Bounds on the pair-binding energy of a ring of 11 sites in the attractive Hubbard model

The 11 sites have one orbital each, and the 11 bonds are 1–2–…–11 and 1–11. The Hamiltonian is H = −t Σ hᵢⱼ + U Σ nᵢ↑nᵢ↓, where hᵢⱼ = Σσ (c†ᵢσ cⱼσ + h.c.) hops along a bond. Here t = 1 and U = −3, so energies are in units of t.

E(N) is the lowest energy of this finite lattice model with N electrons and any spin. We bound Δ = E(10) + E(8) − 2E(9).

Bounds are rounded outwards (lower ones down, upper ones up). Differences and percentages come from the printed numbers.

The one-electron levels are −2, −1.6825 (twice), −0.8308 (twice), 0.2846 (twice), 1.3097 (twice) and 1.9190 (twice), so nine free electrons leave an open shell, with three in the two orbitals at −0.8308.

energy | N = 8 | N = 9 | N = 10 | second difference
free electrons | −12.3916 | −13.2224 | −14.0532 | 0.0000
least interaction energy | −12 | −12 | −15 | −3
best determinant found (upper bounds) | −17.349 | −18.819 | −21.173 | −0.884
Lanczos vector (upper bounds) | −18.809 | −20.240 | −22.621 | −0.950

The Lanczos vectors have spins 0, 1/2 and 0. To prove Δ < 0, a lower bound on E(9) must exceed the mean of its neighbours' upper bounds, −20.715. For each N we minimize ⟨H⟩ over moments for which ⟨A†B⟩ is a positive semidefinite matrix and ⟨A†(Σnᵢ − N)⟩ = 0, averaging over the 22 permutations of the sites that preserve H, and verify the dual solution in interval arithmetic. For N = 9 every multiplet has a member with total Sᶻ = ½, so that is fixed too. Rung 0 draws A and B from 1, cᵢσ, nᵢ, nᵢ↑nᵢ↓, cᵢ↑cᵢ↓ and the spins Sᵢ, and each later rung adds a family, all together with adjoints, spin-rotated images and i ↔ j.

rung | added | most moments | seconds | E(8) ≥ | E(9) ≥ | E(10) ≥ | Δ ≥ | Δ ≤
0 | – | 53 | 0.09 | −24.392 | −25.223 | −29.054 | −12.966 | 9.016
1 | nᵢ↓cᵢ↑ on the 11 sites | 73 | 0.1 | −19.650 | −21.317 | −23.421 | −2.591 | 1.204
2 | c†ⱼ↓cᵢ↑cᵢ↓ on the 11 bonds | 138 | 0.3 | −19.588 | −21.195 | −23.354 | −2.462 | 0.960
3 | nᵢcⱼ↑ on the 11 bonds | 235 | 0.4 | −19.183 | −20.794 | −23.016 | −1.719 | 0.158
4 | c†c and cc on all 55 pairs (the D, Q and G conditions) | 758 | 12 | −19.023 | −20.614 | −22.913 | −1.456 | −0.202
5 | c†ₖ↓cᵢ↑cᵢ↓ on the 11 pairs i, k two bonds apart | 864 | 14 | −18.983 | −20.571 | −22.867 | −1.370 | −0.288
6 | nᵢcₖ↑ on the 11 pairs i, k two bonds apart | 999 | 12 | −18.973 | −20.550 | −22.845 | −1.338 | −0.330
7 | Sᶻᵢcⱼ↑ + S⁻ᵢcⱼ↓ on the 11 bonds | 1173 | 16 | −18.938 | −20.486 | −22.808 | −1.266 | −0.458
8 | the spin-½ parts of c†cc, one factor per site, on the 11 connected triples | 1846 | 39 | −18.912 | −20.429 | −22.751 | −1.183 | −0.572

Rung 4 is the first to prove Δ < 0, so no chemical potential makes N = 9 the ground state. Moving one electron between two separate copies that hold 9 each lowers their total energy by 0.572 to 1.183. The last brackets on the three energies are 0.103, 0.189 and 0.130 wide, which makes that on Δ 0.611 wide, or 64% of the trial states' |Δ|.

Rung 8 gives these bounds when it is told less about the sector. With only the mean number fixed, it admits an equal mixture of 8 and 10 electrons, so no list of operators could prove Δ < 0.

rung 8 with | E(8) ≥ | E(9) ≥ | E(10) ≥ | Δ ≥ | Δ ≤
no condition on Sᶻ | −18.912 | −20.881 | −22.751 | −1.183 | 0.332
only ⟨Σnᵢ⟩ = N | −18.912 | −20.881 | −22.751 | −1.183 | 0.332

These are some of the last rung's uncertified moments, with the symmetry-averaged trial states' in brackets.

moment | N = 8 | N = 9 | N = 10
⟨n₁⟩ | 0.727 (0.727) | 0.818 (0.818) | 0.909 (0.909)
Σ⟨nᵢ↑nᵢ↓⟩ | 2.741 (2.712) | 2.946 (2.844) | 3.554 (3.488)

Around other electron numbers, rung 8 gives:

N | E(N) ≥ | E(N) ≤ | Δ ≥ | trial Δ | Δ ≤
5 | −11.853 | −11.753 | – | – | –
6 | −14.691 | −14.618 | 1.007 | 1.284 | 1.430
7 | −16.376 | −16.199 | −1.205 | −1.029 | −0.675
8 | −18.912 | −18.809 | 0.813 | 1.179 | 1.385
9 | −20.429 | −20.240 | −1.183 | −0.950 | −0.572
10 | −22.751 | −22.621 | 1.021 | 1.407 | 1.667
11 | −23.792 | −23.595 | −1.173 | −0.924 | −0.530
12 | −25.612 | −25.493 | 0.782 | 1.175 | 1.413
13 | −26.412 | −26.216 | – | – | –